Grand potential of free fermions on the stacked dice lattice at T = 1/2

The infinite stacked dice lattice has sites A, B and C in each cell (r₁,r₂,r₃). The bonds are A–A(0,0,1), A–B, A–B(−1,0,0), A–B(0,−1,0), B–B(0,0,1), B–C, B–C(−1,0,0), B–C(0,−1,0), C–C(0,0,1) and their translates, where a bare letter means cell 0. Spinless fermions hop with the one-particle matrix h, whose elements are −1 on every bond, with site energies −1 on A, C and 1 on B measured from the chemical potential. With Boltzmann's constant 1, bound W = −1/6 − T ln 2 − Ω, where Ω is the grand potential per site.

Bounds are rounded outwards (lower ones down, upper ones up), and the gaps between them come from the printed numbers.

Over h's eigenvalues ε, Ω = ⟨ε⟩/2 − T⟨ln 2cosh(ε/2T)⟩. So W is the mean of g(x) = (1/2) ln cosh(√x) over the spectrum of x = h². As a sum of T ln(1 + x/ν²) over Matsubara frequencies ν, g has derivatives of alternating sign. The absolute entries of h map the site weights (2, 3, 2) to (15, 21, 15), at most 15/2 times as much, so x ≤ 225/4.

Summing the squares in a row of hᵏ gives the diagonal of h²ᵏ.
At A and C, h²: 6×1² = 6; h⁴: 6² + 11×2² + 11×1² = 91; h⁶: 3×17² + 2×15² + 10² + 6×6² + 3×4² + 26×3² + 9×2² + 11×1² = 1962; h⁸: 91² + 6×56² + 3×52² + 6×30² + 7×28² + 6×16² + 6×12² + 18×8² + 24×6² + 32×4² + 12×2² + 2×1² = 51075.
At B, h²: 9×1² = 9; h⁴: 9² + 20×2² + 2×1² = 163; h⁶: 2×24² + 6×17² + 13² + 12×6² + 6×4² + 14×3² + 18×2² + 2×1² = 3783; h⁸: 163² + 6×60² + 12×56² + 2×46² + 2×40² + 12×16² + 12×12² + 42×8² + 20×4² + 2×1² = 101043.

For k = 0, 1, …, the moments mₖ = ⟨xᵏ⟩ begin 1, 7, 115, 2569, 67731, 1968197, 60825757, 1960301287. The means of (225/4 − x)xᵏ begin 197/4, 1115/4, 15599/4, 307101/4, 7366687/4, 199541297/4.

A Gauss, Radau or Lobatto rule replaces the spectrum by a few weighted nodes with the same moments up to order K, fixing none, one or both ends of x's range as nodes. The others are the roots of a polynomial that is orthogonal under the weight which vanishes at those ends. The rule integrates a Hermite interpolant of g, whose remainder has one sign, so rules with a node at 0 give lower bounds and the others upper bounds.
K = 1: Lobatto gives (197/225) g(0) + (28/225) g(225/4), so W ≥ 0.423.
   Gauss gives g(7), so W ≤ 0.979.
K = 2: Radau gives (66/115) g(0) + (49/115) g(115/7), so W ≥ 0.715.
   Radau gives 0.9735 g(1115/197) + 0.02649 g(225/4) ≈ 0.825 + 0.090, so W ≤ 0.915.
K = 3: Lobatto gives 0.5213 g(0) + 0.47148 g(13.990) + 0.007181 g(225/4) ≈ 0 + 0.718 + 0.024, so W ≥ 0.742.
   Gauss, from the roots of 11x² − 294x + 793, gives 0.8083 g(3.044) + 0.1917 g(23.68) ≈ 0.4371 + 0.4000, so W ≤ 0.838.
K = 4: Radau, from the roots of 2379x² − 89341x + 594652, gives 0.4084 g(0) + 0.4986 g(8.647) + 0.09301 g(28.91) ≈ 0 + 0.5610 + 0.2178, so W ≥ 0.778.
   Radau, from the roots of 914889x² − 21553006x + 49544407, gives 0.76411 g(2.5816) + 0.23365 g(20.976) + 0.0022435 g(225/4) ≈ 0.364 + 0.454 + 0.008, so W ≤ 0.826.
K = 5: Lobatto, from the roots of x² − 34.5487x + 207.914, gives 0.38555 g(0) + 0.49818 g(7.762) + 0.11563 g(26.79) + 0.00063836 g(225/4) ≈ 0 + 0.522 + 0.259 + 0.002, so W ≥ 0.783.
   Gauss, from the roots of 24285x³ − 1132341x² + 11959384x − 15884638, gives 0.6252 g(1.547) + 0.31820 g(13.30) + 0.056645 g(31.78) ≈ 0.1971 + 0.4701 + 0.1400, so W ≤ 0.808.

Gaps are relative to the last row's midpoint, W ≈ 0.797, and some odd K are skipped.
K | W ≥ | W ≤ | gap/W
6 | 0.791 | 0.805 | 1.8%
7 | 0.7926 | 0.7996 | 0.88%
8 | 0.7950 | 0.7989 | 0.49%
10 | 0.7962 | 0.7974 | 0.15%
12 | 0.79657 | 0.79696 | 0.049%
14 | 0.79668 | 0.79681 | 0.016%
These rules and 14 exact moments took 0.4 s. The high-temperature series begins 7/4 − 115/24 + 2569/90 − 383809/1680 ≈ −203.0, with growing terms. Over a range of T, K = 8 gives:
T | W ≥ | W ≤
2 | 0.381590 | 0.381591
1 | 0.601437 | 0.601524
1/2 | 0.7950 | 0.7989
1/4 | 0.916 | 0.938
1/8 | 0.978 | 1.022

Now reverse the hopping's sign on the bonds A–B and B–B(0,0,1) and their translates.
At A and C, h²: 6×1² = 6; h⁴: 6² + 3×2² + 11×1² = 59; h⁶: 2×11² + 10² + 3×9² + 2×3² + 13×2² + 35×1² = 690.
At B, h²: 9×1² = 9; h⁴: 9² + 4×2² + 2×1² = 99; h⁶: 13² + 2×12² + 4×11² + 2×9² + 2×3² + 26×2² + 14×1² = 1239.
The moments become 1, 7, 217/3, 873, 11667, 167877, …, first differing at m₂. With the same K for both models, it takes K = 3 to prove that this lowers Ω, by W ≥ 0.862 against the old bound, W ≤ 0.838.